CO¹³⁺ at a bond length of 0.1: finding a lower bound with a short, complete proof

An electron moves around two fixed nuclei on the z axis: A, of charge 8, at z = −0.05, and B, of charge 6, at z = 0.05. Its distances are a from A and b from B. E is the ground-state energy. In atomic units, without the constant Coulomb energy between A and B,
  H = −∇²/2 + V, with V = −8/a − 6/b.
A large variational calculation gives a computed E, which guides the searches but is not used in the proofs. The task is to prove a lower bound without a basis set, and to find an upper bound.

Use the prolate spheroidal coordinates λ = 10(a + b) and μ = 10(a − b), and let p = λ² − μ², so that λ ≥ 1, −1 ≤ μ ≤ 1 and V = 40μ/p − 280λ/p. The lowest state is unique and has no nodes, so it is a function of λ and μ. With Δ = ∇²,
  |∇λ|² = 400(λ² − 1)/p, |∇μ|² = 400(1 − μ²)/p, ∇λ·∇μ = 0, Δλ = 800λ/p, Δμ = −800μ/p.

The local energy of φ = exp(−S) is
  W = Hφ/φ = V + ΔS/2 − |∇S|²/2.
For any state ψ of this form, integration by parts gives ⟨ψ|H − W|ψ⟩ = ∫|∇ψ − ψ∇φ/φ|²/2 ≥ 0, so E ≥ inf W (Barta's inequality). Here S must be finite inside the region. It may have cusps, but no kink across a surface, which would add a delta function to W. To be checked by hand, the proof must be short, so allow at most 20 terms in the numerator of W minus a constant, as one fraction in λ and μ. Limits are for ε → 0⁺. Proved bounds are rounded outwards, the window comes from the printed bounds, and its percentage is rounded up.

A beam search adds simple terms to S one at a time, within that limit, with constants sized from the variational calculation. At each step it keeps up to three forms of S, judged by their gap to the computed E and the length of the numerator, and in all it tries about 70. The steps below retrace the start of the winning form, and show in hindsight that all but the last fall short of the final bound. Each new term is compared with others that are picked afterwards, from those that do clearly worse, or from the best few of those that are too long for the search.

Start with S = αλ + βμ, for which
  W = −200α²(λ² − 1)/p − 200β²(1 − μ²)/p + 40(10α − 7)λ/p + 40(1 − 10β)μ/p.
A search over simple configurations finds a few that bound inf W from above.
  At λ = 1 + ε, μ = 1 (at B), εW tends to C₁ = 200α − 200β − 120, which must not be negative.
  At λ = 1 + ε, μ = −1 (at A), εW tends to C₂ = 200α + 200β − 160, which must not be negative.
  At λ = 3, μ = 1 (on the axis, 0.10 from B), W is W₁ = −200α² + 150α − 50β − 100.
So inf W ≤ W₁ + C₁/4 + C₂/2 = −200α² + 300α − 210 = −195/2 − 25(4α − 3)²/2. Whatever the coefficients, that is at most −97.

Some candidates for a term γf, with all the coefficients optimized (computed):
  f | terms in the numerator | best γ | inf W
  μ² | 7 | −0.068 | −81.6
  μ/(3 + λ) | 17 | no gain (meaning under about 1% of what is left to gain)
  μ²/(0.5 + μ²) | 21 | −0.092 | −92.3
  ln(2 − μ²) | 13 | 0.11 | −83.6
  1/(3 − μ) | 17 | −1.9 | −84.1
  ln(3 + λ + μ) | 15 | no gain
The winning form has f = μ², for which Δf = 800(1 − 3μ²)/p, so that S = αλ + βμ + γμ².
The winning form has one more term, ln(20 + λ²), which raises inf W to about −79.91 (computed). But no short proof is found beyond this step, so stop here.
This step's optimum has α ≈ 0.602, β ≈ 0.107 and γ ≈ −0.0678. To leave room to round the coefficients, aim for E ≥ −82.

Round the coefficients to fractions one at a time, optimizing the rest again. Repeat with larger denominators, and keep the shortest proof found. With S = 0.605λ + 0.1125μ − 0.07μ²,
  p(V + 82) = 82λ² − 280λ + 40μ − 82μ²
  pΔS/2 = 242λ − 28 − 45μ + 84μ²
  p|∇S|²/2 = 73.205(λ² − 1) + 200(1 − μ²)(0.1125 − 0.14μ)²
The variables separate, as p(W + 82) = F + G with
  F = 73.205 − 38λ + 8.795λ²
  G = −28 − 5μ + 2μ² − 200(1 − μ²)(0.1125 − 0.14μ)²
Numerically, F is lowest near λ = 2.16, at 32.2, and G near μ = 1.00, at −31.0. As p > 0, it is enough to prove F ≥ 31.6 and G ≥ −31.6.
Clearing the denominators of F,
  N = 200(F − 31.6) = 8321 − 7600λ + 1759λ²
Put λ = 1 + w, with w ≥ 0. Then
  N = 2480 − 4082w + 1759w²
Rounding each coefficient down gives N ≥ 10Q, where
  Q = 248 − 409w + 175w²
    Its terms come closest to cancelling near w = 1.2, so try simple squares, including some that are small there, and choose among them by linear programming:
    = 8(5 − 4w)² + 46(1 − w)² + 2 + 3w + w²
Clearing the denominators of G,
  M = 800(31.6 + G) = 855 + 1040μ + 489μ² − 5040μ³ + 3136μ⁴
Put μ = 2v − 1, with 0 ≤ v ≤ 1. Then
  M = 8480 − 55204v + 137700v² − 140672v³ + 50176v⁴ = 4324(1 − 3v + 2v²)²(1 − v) + 4156(1 − 3v + 2v²)² + 17058v³(1 − v)² + 1516v²(1 − v²) + 242v³ + 238v⁵
In the final forms, every term is a product of squares and of factors that are nonnegative in the allowed ranges, so W ≥ −82 everywhere, and E ≥ −82.

For an upper bound, try ψ = P exp(−S), with S = αλ and P a polynomial. With the parameters optimized (computed), a constant polynomial gives −78.81.
For one more term in it, 10 candidates are tried. The best, and a few of those that do clearly worse, would give:
  λ³: −78.82
  μ³: −78.98
  μ: −79.18
  λμ²: −78.90
Keep μ.

Take S = 3λ/5 and P = 8 − μ. By the variational principle E ≤ ⟨WP² + |∇P|²/2⟩/⟨P²⟩, where ⟨X⟩ is the mean of X with weight exp(−2S). Here
  W = V + ΔS/2 − |∇S|²/2 = 8(9 − 5λ + 5μ − 9λ²)/p
  P² = 64 − 16μ + μ²
  |∇P|²/2 = 200(1 − μ²)/p
The volume element is proportional to λ² − μ², with μ from −1 to 1 and λ from 1 to ∞. Every integrand is then a polynomial times exp(−kλ), and the integrals Aₙ of λⁿ exp(−kλ) obey Aₙ = A₀ + nAₙ₋₁/k. This gives ⟨1/p⟩ = 18/67, ⟨λ/p⟩ = 33/67, ⟨μ/p⟩ = 0, ⟨λ²/p⟩ = 73/67, ⟨λμ/p⟩ = 0, ⟨μ²/p⟩ = 6/67, ⟨μ⟩ = 0, ⟨λ²μ/p⟩ = 0, ⟨λμ²/p⟩ = 11/67, ⟨μ³/p⟩ = 0, ⟨μ²⟩ = 311/1005 and ⟨λ²μ²/p⟩ = 73/201.
With the exact means, ⟨P²⟩ ≈ 64.309 and ⟨WP² + |∇P|²/2⟩ ≈ −5091.3, which proves E ≤ −79.16.

Together, −82 ≤ E ≤ −79.16, a window of 2.84. The continuum starts at 0, so the state is bound, and the window is at most 3.6% of its binding energy.